A particle in a polyiamond of 44 triangles

·· ·· ·· ·· ▲A ·· ▲B ·· ·· ·· ··
·· ·· ·· ▲C ▼D ▲E ▼F ▲G ▼H ▲I ··
·· ·· ▲J ▼K ▲L ▼M ▲N ▼O ▲P ▼Q ▲R
▼S ▲T ▼U ▲V ▼W ▲X ▼Y ▲Z ▼a ▲b ▼c
▲d ▼e ▲f ▼g ▲h ▼i ▲j ▼k ▲l ▼m ▲n
▼o ·· ▼p ·· ▼q ▲r ·· ·· ·· ·· ··

These equilateral triangles of side 1 are joined along their common edges. Bound the lowest eigenvalue λ₁ of the continuum −∇² with hard walls. Which corners limit the accuracy?

Bounds are rounded outwards (lower ones down, upper ones up), and the tabulated levels μ are rounded down. Gaps come from the printed bounds.

The area is 11√3, so Faber–Krahn gives λ₁ ≥ 0.9535. Along the three lattice directions, chord lengths ℓ are at most (6, 5, 5) in Y; (5, 5, 5) in M, N and O; (6, 5, 4) in U, V, W, X, Z, a, g, h, i and k. Each chord costs at least π²/ℓ², |∇ψ|² is 2/3 of the three squared derivatives' sum, and no triangle, listed or not, has a smaller Σ1/ℓ² than the first, so λ₁ ≥ (2π²/3)(1/36 + 1/25 + 1/25) ≥ 0.7091.

Crouzeix–Raviart functions are linear on each triangle and match only at edge midpoints. Their lowest level μ obeys μu = 16u − 4s, where s sums u over the other edges of an edge's two triangles. By Collatz–Wielandt, the largest s/u for any positive u on the 54 inner edges bounds μ from below:

edge | u | s | s/u ≤
AD | 19 | 26 + 45 = 71 | 3.737
BF | 27 | 51 + 47 = 98 | 3.630
CD | 26 | 19 + 33 + 45 = 97 | 3.731
CK | 33 | 26 + 35 + 62 = 123 | 3.728
DE | 45 | 19 + 26 + 51 + 71 = 167 | 3.712
EF | 51 | 27 + 45 + 71 + 47 = 190 | 3.726
EM | 71 | 45 + 51 + 81 + 88 = 265 | 3.733
FG | 47 | 27 + 51 + 34 + 63 = 175 | 3.724
GH | 34 | 47 + 63 + 16 = 126 | 3.706
GO | 63 | 47 + 34 + 84 + 70 = 235 | 3.731
HI | 16 | 34 + 24 = 58 | 3.625
IQ | 24 | 16 + 49 + 24 = 89 | 3.709
JK | 35 | 33 + 34 + 62 = 129 | 3.686
JU | 34 | 35 + 36 + 56 = 127 | 3.736
KL | 62 | 33 + 35 + 81 + 82 = 231 | 3.726
LM | 81 | 71 + 62 + 82 + 88 = 303 | 3.741
LW | 82 | 62 + 81 + 76 + 86 = 305 | 3.720
MN | 88 | 71 + 81 + 84 + 93 = 329 | 3.739
NO | 84 | 63 + 88 + 93 + 70 = 314 | 3.739
NY | 93 | 88 + 84 + 90 + 84 = 346 | 3.721
OP | 70 | 63 + 84 + 49 + 65 = 261 | 3.729
PQ | 49 | 24 + 70 + 65 + 24 = 183 | 3.735
Pa | 65 | 70 + 49 + 70 + 52 = 241 | 3.708
QR | 24 | 24 + 49 + 14 = 87 | 3.625
Rc | 14 | 24 + 26 = 50 | 3.572
ST | 17 | 36 + 26 = 62 | 3.648
TU | 36 | 34 + 17 + 26 + 56 = 133 | 3.695
Te | 26 | 17 + 36 + 16 + 28 = 97 | 3.731
UV | 56 | 34 + 36 + 76 + 60 = 206 | 3.679
VW | 76 | 82 + 56 + 60 + 86 = 284 | 3.737
Vg | 60 | 56 + 76 + 42 + 50 = 224 | 3.734
WX | 86 | 82 + 76 + 90 + 73 = 321 | 3.733
XY | 90 | 93 + 86 + 73 + 84 = 336 | 3.734
Xi | 73 | 86 + 90 + 53 + 44 = 273 | 3.740
YZ | 84 | 93 + 90 + 70 + 60 = 313 | 3.727
Za | 70 | 65 + 84 + 60 + 52 = 261 | 3.729
Zk | 60 | 84 + 70 + 37 + 32 = 223 | 3.717
ab | 52 | 65 + 70 + 26 + 31 = 192 | 3.693
bc | 26 | 14 + 52 + 31 = 97 | 3.731
bm | 31 | 52 + 26 + 21 + 14 = 113 | 3.646
de | 16 | 26 + 5 + 28 = 59 | 3.688
do | 5 | 16 | 3.200
ef | 28 | 26 + 16 + 42 + 19 = 103 | 3.679
fg | 42 | 60 + 28 + 19 + 50 = 157 | 3.739
fp | 19 | 28 + 42 = 70 | 3.685
gh | 50 | 60 + 42 + 53 + 30 = 185 | 3.700
hi | 53 | 73 + 50 + 30 + 44 = 197 | 3.717
hq | 30 | 50 + 53 + 9 = 112 | 3.734
ij | 44 | 73 + 53 + 37 = 163 | 3.705
jk | 37 | 60 + 44 + 32 = 136 | 3.676
kl | 32 | 60 + 37 + 21 = 118 | 3.688
lm | 21 | 31 + 32 + 14 = 77 | 3.667
mn | 14 | 31 + 21 = 52 | 3.715
qr | 9 | 30 | 3.334

So μ ≥ 16 − 4×101/27 = 28/27, from LM. Liu's bound 1/λ₁ ≤ 1/μ + (0.1893h)² allows for what such functions miss on triangles of side h. With h = 1 it gives λ₁ ≥ 0.9998. From above, take a continuous piecewise linear ψ with these values on the lattice with h = 1/2, where dots lie on the wall:

                     ·       ·
                   ·   ·   ·   ·
                 ·   2   ·   3   ·   ·   ·
               ·   5   7   8   8   6   4   ·
             ·   6  11  13  14  12   9   5   ·
           ·   6  12  16  18  17  14  10   5   ·
 ·   ·   ·   6  11  16  19  19  17  13   8   3   ·
   ·   1   5   9  13  17  18  17  14  10   5   ·
     ·   3   6   9  12  14  14  12   9   5   ·
   ·   1   3   5   7   8   8   7   6   4   2   ·
 ·   0   ·   1   ·   3   ·   ·   ·   ·   ·   ·   ·
   ·   ·   ·   ·   ·   0   ·
     ·       ·       ·   ·   ·

With Σψ² = 6813 and Σψψ′ = 18833 over neighbouring pairs, λ₁ ≤ 32(20439 − 18833)/(20439 + 18833) ≤ 1.309. On finer meshes, the same two methods give:

h | edges | μ | lower | upper | gap/upper | time
1/2 | 240 | 1.1876 | 1.175 | 1.300 | 9.6% | 20 ms
1/4 | 1008 | 1.2166 | 1.213 | 1.258 | 3.6% | 20 ms
1/8 | 4128 | 1.227844 | 1.227 | 1.244 | 1.4% | 90 ms
1/16 | 16704 | 1.23227 | 1.2320 | 1.2387 | 0.54% | 1.5 s (also bounding λ₂ to λ₅)

The finest mesh also proves λ₂ ≥ ρ = 2.55. For a normalized trial state u of energy Λ < ρ and a field σ with div σ = −Λu, let η² = ∫|σ − ∇u|². Lehmann–Goerisch gives 1/λ₁ ≤ 1/Λ + ρη²/(Λ²(ρ − Λ)).

degree | triangles | η² | lower | upper Λ | gap/upper | time
2 | 176 | 0.012 | 1.220 | 1.2439 | 1.9% | 20 ms
4 | 176 | 0.00303 | 1.2313 | 1.23723 | 0.48% | 50 ms
2 | 336, graded | 0.00163 | 1.2336 | 1.2368 | 0.26% | 40 ms
4 | 496, graded | 1.43×10⁻⁵ | 1.235322 | 1.2353503 | 0.0023% | 0.1 s

At a corner of angle θ, ψ grows as r to the power 180°/θ. With degree 4 and no grading, the small triangles that touch singular corners hold these shares of η²:

corner shared by | angle | exponent | share
ABDEF | 300° | 3/5 | 34.6%
hijqr | 300° | 3/5 | 26.5%
fghpq | 300° | 3/5 | 23.6%
BFGH | 240° | 3/4 | 5.4%
defop | 300° | 3/5 | 3.5%
bcmn | 240° | 3/4 | 2.6%
JSTU | 240° | 3/4 | 2.6%
STde | 240° | 3/4 | 0.8%
the other four together | – | – | 0.1%

The rest of the mesh holds 0.3%.